Temple's inequality for a well between two plateaus

(a) A particle on the line has H = −d²/dx² + V with V = 60 tanh⁴x + 4 tanh²x − tanh x (ħ²/2m = 1). E₀ is its lowest energy. Enclose E₀ from the mean and variance of H in simple states, with a proved bound on the next level.
(b) As in (a), with V = 60 tanh⁴x + 4 tanh²x − 4 tanh x.
(c) As in (a), with V = 60 tanh⁴x + 4 tanh²x − 9 tanh x.

Bounds are rounded outwards (lower ones down, upper ones up), ρ is rounded down, and energy variances are rounded up. Gaps and percentages come from the rounded numbers as printed.

(a) Put t = tanh x ∈ (−1, 1), so that t′ = 1 − t² and V = 60t⁴ + 4t² − t, which tends to 65 on the left and 63 on the right.

Let E₁ be the bottom of the rest of the spectrum. The Rosen–Morse potential V₀ = 304t²/9 has levels eₙ = 304/9 − (16/3 − n)² while 16/3 − n > 0, and a continuum from 304/9. Since
  V − V₀ + 55/12 = 60t⁴ − 268t²/9 − t + 55/12 = 60(t² − 1/4)² + (1 − t)(7/9 − 2t/9) + 1/18 ≥ 0
min–max gives E₁ ≥ 15 − 55/12 = 125/12.

If E₁ ≥ ρ, then (H − E₀)(H − ρ) ≥ 0, so a state of mean energy η < ρ and variance σ² gives Temple's bounds η − σ²/(ρ − η) ≤ E₀ ≤ η. Take ρ = 125/12.

For ψ = φ = sech⁵x, (H − 5)ψ = (60t⁴ − 26t² − t)φ. Averaging over the normalized φ², (n + 10)⟨tⁿ⁺¹⟩ = n⟨tⁿ⁻¹⟩, so ⟨t⟩ = 0, ⟨t²⟩ = 1/11, ⟨t³⟩ = 0, ⟨t⁴⟩ = 3/143, ⟨t⁵⟩ = 0, ⟨t⁶⟩ = 1/143 and ⟨t⁸⟩ = 7/2431. Then
  (ψ, (H − 5)ψ) = ⟨60t⁴ − 26t² − t⟩ = 180/143 − 26/11 = −158/143
  ‖(H − 5)ψ‖² = ⟨3600t⁸ − 3120t⁶ − 120t⁵ + 676t⁴ + 52t³ + t²⟩ = 25200/2431 − 240/11 + 156/11 + 1/11 = 6857/2431
so η = 5 − 158/143 = 557/143 and σ² = 6857/2431 − (158/143)² < 1.6. Thus E₀ ≥ 557/143 − 1.6/(125/12 − 557/143) > 3.649.

So 3.649 ≤ E₀ ≤ 3.896, a gap of 6.3% of the zero-point energy (3.90). Numerically (uncertified) E₀ ≈ 3.8453. On the same scale the lower bound misses it by 5.0%, and the upper by 1.3%. With the numerical E₁ ≈ 12.76 for ρ, this state would give about 3.7146 (uncertified).

(b) Put t = tanh x ∈ (−1, 1), so that t′ = 1 − t² and V = 60t⁴ + 4t² − 4t, which tends to 68 on the left and 60 on the right.

The Rosen–Morse potential V₀ = 304t²/9 − 32t/9 has levels eₙ = 304/9 − (16/3 − n)² − (256/81)/(16/3 − n)² while 16/3 − n > 4/3, and a continuum from 272/9. Since
  V − V₀ + 4 = 60t⁴ − 268t²/9 − 4t/9 + 4 = 60(t² − 1/4)² + (2/9)(t − 1)² + 1/36 ≥ 0
min–max gives E₁ ≥ 22559/1521 − 4 = 16475/1521.

Take ρ = 32/3.

For ψ = φ = e^(x/2) sech⁵x, (H − 19/4)ψ = (60t⁴ − 26t² + t)φ. Averaging over the normalized φ², (n + 10)⟨tⁿ⁺¹⟩ = n⟨tⁿ⁻¹⟩ + ⟨tⁿ⟩, so ⟨t⟩ = 1/10, ⟨t²⟩ = 1/10, ⟨t³⟩ = 1/40, ⟨t⁴⟩ = 1/40, ⟨t⁵⟩ = 1/112, ⟨t⁶⟩ = 1/112 and ⟨t⁸⟩ = 1/256. Then
  (ψ, (H − 19/4)ψ) = ⟨60t⁴ − 26t² + t⟩ = 3/2 − 13/5 + 1/10 = −1
  ‖(H − 19/4)ψ‖² = ⟨3600t⁸ − 3120t⁶ + 120t⁵ + 676t⁴ − 52t³ + t²⟩ = 225/16 − 195/7 + 15/14 + 169/10 − 13/10 + 1/10 = 1667/560
so η = 19/4 − 1 = 15/4 and σ² = 1667/560 − 1² = 1107/560. Thus E₀ ≥ 15/4 − (1107/560)/(32/3 − 15/4) = 20127/5810 > 3.464.

So 3.464 ≤ E₀ ≤ 3.750, a gap of 6.7% of the zero-point energy (4.24). Numerically (uncertified) E₀ ≈ 3.6893. On the same scale the lower bound misses it by 5.3%, and the upper by 1.4%. With the numerical E₁ ≈ 12.70 for ρ, this state would give about 3.5291 (uncertified).

(c) Put t = tanh x ∈ (−1, 1), so that t′ = 1 − t² and V = 60t⁴ + 4t² − 9t, which tends to 73 on the left and 55 on the right.

The Rosen–Morse potential V₀ = 340t²/9 − 68t/9 has levels eₙ = 340/9 − (17/3 − n)² − (1156/81)/(17/3 − n)² while 17/3 − n > √34/3, and a continuum from 272/9. Since
  V − V₀ + 17/3 = 60t⁴ − 304t²/9 − 13t/9 + 17/3 = 60(t² − 3/10)² + (20/9)(t − 13/40)² + 23/720 ≥ 0
min–max gives E₁ ≥ 6767/441 − 17/3 = 4268/441.

Take ρ = 19/2.

For ψ = φ = e^x·sech⁶x, (H − 5)ψ = (60t⁴ − 38t² + 3t)φ. Averaging over the normalized φ², (n + 12)⟨tⁿ⁺¹⟩ = n⟨tⁿ⁻¹⟩ + 2⟨tⁿ⟩, so ⟨t⟩ = 1/6, ⟨t²⟩ = 4/39, ⟨t³⟩ = 1/26, ⟨t⁴⟩ = 1/39, ⟨t⁵⟩ = 1/78, ⟨t⁶⟩ = 2/221 and ⟨t⁸⟩ = 49/12597. Then
  (ψ, (H − 5)ψ) = ⟨60t⁴ − 38t² + 3t⟩ = 20/13 − 152/39 + 1/2 = −145/78
  ‖(H − 5)ψ‖² = ⟨3600t⁸ − 4560t⁶ + 360t⁵ + 1444t⁴ − 228t³ + 9t²⟩ = 58800/4199 − 9120/221 + 60/13 + 1444/39 − 114/13 + 12/13 = 82274/12597
so η = 5 − 145/78 = 245/78 and σ² = 82274/12597 − (145/78)² < 3.08. Thus E₀ ≥ 245/78 − 3.08/(19/2 − 245/78) > 2.65.

So 2.65 ≤ E₀ ≤ 3.15, a gap of 10% of the zero-point energy (4.89). Numerically (uncertified) E₀ ≈ 3.031. On the same scale the lower bound misses it by 7.8%, and the upper by 2.4%. With the numerical E₁ ≈ 12.44 for ρ, this state would give about 2.810 (uncertified).